Stretching zero-point energy of 1,1-dibromoethylene

Consider the 5 bonds of 1,1-dibromoethylene (SMILES C=C(Br)Br), leaving out all other motion: 1 and 2 are C–Br (1.899 Å, a = 1.66 Å⁻¹); 3 is C–C (1.333 Å, a = 1.87 Å⁻¹); 4 and 5 are C–H (1.092 Å, a = 1.91 Å⁻¹). With Δrᵢ a bond's extension and aᵢ its Morse parameter, let xᵢ = aᵢΔrᵢ ∈ ℝ, pᵢ = −i∂/∂xᵢ and yᵢ = 1 − exp(−xᵢ). Wilson's kinetic matrix and B3LYP/def2-SVP force constants, rounded and without couplings under 0.4%, give symmetric matrices g and f. In cm⁻¹, H = p·gp + y·fy, with

p·gp = 4.46(p₁² + p₂²) + 9.82p₃² + 66.1(p₄² + p₅²) − 3.3p₁p₂ − 4.7(p₁p₃ + p₂p₃) − 5.1(p₃p₄ + p₃p₅) − 4.9p₄p₅,
y·fy = 27400(y₁² + y₂²) + 70200y₃² + 39200(y₄² + y₅²) + 6100y₁y₂ + 5900(y₁y₃ + y₂y₃) + 540(y₃y₄ + y₃y₅).

Bound its lowest eigenvalue E. All claims are about this model, not about experiment.

Bounds, including any figure marked "at least", are rounded outwards (lower ones down, upper ones up); within lower bounds, ε and d·η/2 are rounded up, and the bonds' energies down. The percentages below come from the printed numbers.

Uncoupled, each bond would be a Morse oscillator with energy √(gᵢᵢfᵢᵢ) − gᵢᵢ/4, in all 2·348.462 + 827.824 + 2·1593.171 = 4711.090. Since |2gᵢⱼpᵢpⱼ| ≤ ε(gᵢᵢpᵢ² + gⱼⱼpⱼ²) for ε = |gᵢⱼ|/√(gᵢᵢgⱼⱼ), and likewise for f, paying for the cross terms leaves the shares (0.274, 0.274, 0.086, 0.861, 0.861) of the gᵢᵢ and (0.82, 0.82, 0.852, 0.994, 0.994) of the fᵢᵢ. So E ≥ 2·165.39 + 224.53 + 2·1474.92 = 3505.15, and with one quantum in bond 1 the next level is at least 3834.11.

Completing a square with any vector field F(x) gives p·gp ≥ div F − F·g⁻¹F. Take F = N(y − η) for a matrix N with diagonal d, so that div F = Σdᵢ(1 − yᵢ), and put η = f⁻¹d/2. What remains is a quadratic form, and

E ≥ tr N − d·η/2 whenever f − Nᵀg⁻¹N ⪰ 0.

For N = diag(155.2, 155.2, 444, 1498.1, 1498.1) that matrix has the pivots 18200, 17900, 29000, 3230, 4.70, and E ≥ 3750.6 − 29.58. The choice N = √(gf) makes the matrix vanish. Its trace is half the sum of the harmonic frequencies 445.2, 771.4, 1648.2, 3169.1, 3278.5, which before their rounding is at least 4656.25. It has d = (314.75, 314.75, 810.15, 1608.30, 1608.30) and η = (0.00466, 0.00466, 0.00522, 0.0205, 0.0205), whose unrounded values give d·η/2 ≤ 36.52.

From above, take the product of exp(−bᵢ(1 − mᵢ)xᵢ + bᵢyᵢ), with b = (78.38, 78.38, 84.55, 24.35, 24.35) and means ⟨y⟩ = m = (0.00523, 0.00523, 0.00532, 0.0205, 0.0205). Its energy is 2337.22 (kinetic) + 2337.54 (variances) + 37.05 (m·fm). Ritz's method multiplies it by polynomials in y. Each distance below is to the best opposite bound, 4619.73 or 4619.97, relative to the anharmonic correction 36.52.

method | bound | distance | time
N diagonal | ≥ 3721.02 | 2460% | 20 ms
N on bonds that meet (17 entries) | ≥ 4616.3 | 10% | 20 ms
N full (25 entries) | ≥ 4619.73 | 0.66% | 8 ms
degree 0 (1 function) | ≤ 4711.8 | 252% | 30 ms
degree 2 (21 functions) | ≤ 4631.8 | 33% | 30 ms
degree 4 (126 functions) | ≤ 4621.8 | 5.7% | 40 ms
degree 6 (462 functions) | ≤ 4620.27 | 1.5% | 60 ms
degree 8 (1287 functions) | ≤ 4620.02 | 0.79% | 90 ms
degree 12 (6188 functions) | ≤ 4619.97 | 0.66% | 300 ms

Temple's inequality cannot start, since 3834.11 is 786 below the trial energy. So 4619.73 ≤ E ≤ 4619.97 for 1,1-dibromoethylene, and the uncoupled value is too high by at least 91.

Forcing some entries of N to zero, and maximizing its trace again, shows what the 5 kinds of pair with the largest |NᵢⱼNⱼᵢ| are worth; the loss is the fall in the lower bound. Couplings are relative to the geometric mean of the diagonal, and the correlation of the y's is the Ritz state's.

pairs | bonds | in g | in f | correlation | loss
(1,3) (2,3) | C–Br, C–C | −0.355 | 0.067 | −0.207 | 320
(1,2) | C–Br, C–Br | −0.370 | 0.111 | −0.301 | 130
(3,4) (3,5) | C–C, C–H | −0.100 | 0.005 | −0.051 | 120
(4,5) | C–H, C–H | −0.037 | 0 | −0.019 | 60
(1,5) (2,4) | C–Br, C–H | 0 | 0 | −0.004 | 1.9

For other masses, recalculate the full N, and the Ritz value at degree 12 with b and m adapted to the new g. A deuteron on bond 4 makes g₄₄ = 35.61 and 4196.30 ≤ E ≤ 4196.55.

Gaps and ratios use the printed bounds unless stated. Intermediate decimals and uncertified values are each rounded from full precision. The final lower bound is that of the full N, kept to eight decimals.